Temple and Schur bounds for Cr₃Cu as a triangle with a dangling site

Sites 1, 2, 4 are Cr³⁺ (s = 3/2); site 3 is Cu²⁺ (s = 1/2). H = Σ J Sᵢ·Sⱼ over 4 bonds (model values, cm⁻¹):
J = 15 on 3–4
J = 12 on 1–2
J = −11 on 1–3
J = −10 on 2–3
Bound E(S), the lowest energy of total spin S, and find the ground state's spin.

Bounds are rounded outwards (lower ones down, upper ones up), and the terms of Schur's sum are rounded up. Errors and differences come from the printed numbers.

With S(…) summing spins, H is H₀ = 12 S₁·S₂ − 11 S(1,2)·S₃ plus V = S₂·S₃ + 15 S₃·S₄. If S(1,2) and S(1,2,3) have spins a and b, H₀ has Kambe's levels ε = 11.5 a(a+1) − 5.5 b(b+1) − 40.875. Piece by piece,
  S₃·S(2,4) ≥ −(1/2)×(3 + 1) = −2
  14 S₃·S₄ ≥ −14×(1/2)×(3/2 + 1) = −17.5
Pairs in several pieces get their full J: 14 + 1 = 15 on 3–4. So V ≥ −2 − 17.5 = −19.5.

By Weyl, a sector's nth level is at least its nth ε − 19.5; ρ is this bound for n = 2. Its first Kambe state has ⟨H⟩ = η ≥ E, where each bond of V adds J × projection factors × the dot product of the groups it joins. V's squared elements w to other states follow from 6j symbols, and only nonzero ones are listed. Temple gives E ≥ η − Σw/(ρ − η) if η < ρ. The Schur complement gives E ≥ L if L < ρ and Σ w/(ε − 19.5 − L) ≤ η − L.

S = 1, 6 multiplets: (a, b) = (0, 1/2) at ε = −45, (1, 3/2) at −38.5, (1, 1/2) at −22, (2, 5/2) at −20, …
  η = −45 + 0 + 15×(−5/4) = −63.75, and ρ = −58.
  To (1, 1/2) at −22: w = 15/16 = 0.9375
  Temple: E ≥ −63.75 − 0.9375/5.75 ≥ −63.9131.
  Schur: L = −63.7921 works, as 0.9375/22.2921 ≤ 0.04206 ≤ 0.0421.

S = 0, 2 multiplets: (a, b) = (1, 3/2) at ε = −38.5, (2, 3/2) at 7.5.
  η = −38.5 + 1×(1/2)×(1/2) + 15×(1/3)×(−15/4) = −57, and ρ = −12.
  To (2, 3/2) at 7.5: w = 3/4 = 0.75
  Temple: E ≥ −57 − 0.75/45 ≥ −57.0167.
  Schur: L = −57.0167 works, as 0.75/45.0167 ≤ 0.01667 ≤ 0.0167.

S = 2, 7 multiplets: (a, b) = (0, 1/2) at ε = −45, (1, 3/2) at −38.5, (1, 1/2) at −22, (2, 5/2) at −20, …
  η = −45 + 0 + 15×(3/4) = −33.75, and ρ = −58.
  To (1, 1/2) at −22: w = 15/16 = 0.9375
  Temple fails, as η ≥ ρ.
  Schur: L = −58.0001 works, as 0.9375/16.5001 ≤ 0.05682 ≤ 24.2501. Only L < ρ stops L from rising, although V doesn't couple the first state to the second.

S = 3, 5 multiplets: (a, b) = (1, 3/2) at ε = −38.5, (2, 5/2) at −20, (2, 3/2) at 7.5, (3, 7/2) at 10.5, …
  η = −38.5 + 1×(1/2)×(1/2) + 15×(1/3)×(9/4) = −27, and ρ = −39.5.
  To (2, 3/2) at 7.5: w = 3/4 = 0.75
  Temple fails, as η ≥ ρ.
  Schur: L = −39.5001 works, as 0.75/27.5001 ≤ 0.02728 ≤ 12.5001. Only L < ρ stops L from rising, although V doesn't couple the first state to the second.

Diagonalization certifies −63.775406 ≤ E(1) ≤ −63.775405. Errors from that upper end, relative to η − E ≈ −63.75 + 63.775405 = 0.025405, with Schur and Ritz keeping the lowest Kambe states exactly:
  Weyl: ≥ −64.5 (2852%)
  Temple: ≥ −63.9131 (542%)
  1 state: ≥ −63.7921 (66%), ≤ −63.75 (100%)
  2 states: ≥ −63.8298 (214%), ≤ −63.7500 (100%)
  3 states: ≥ −63.775409 (0.016%), ≤ −63.775399 (0.024%)
Schur's bound holds at every size, but need not rise with it.
Second-order perturbation theory, −63.75 − 0.9375/23 ≈ −63.7908, is too low by 61% of η − E.

For other spins Weyl gives E(4) ≥ −39.5 from (2, 5/2), E(5) ≥ −9 from (3, 7/2). So S = 1 is lowest, by between −58.0001 + 63.775405 = 5.775305 and −57 + 63.775406 = 6.775406 cm⁻¹.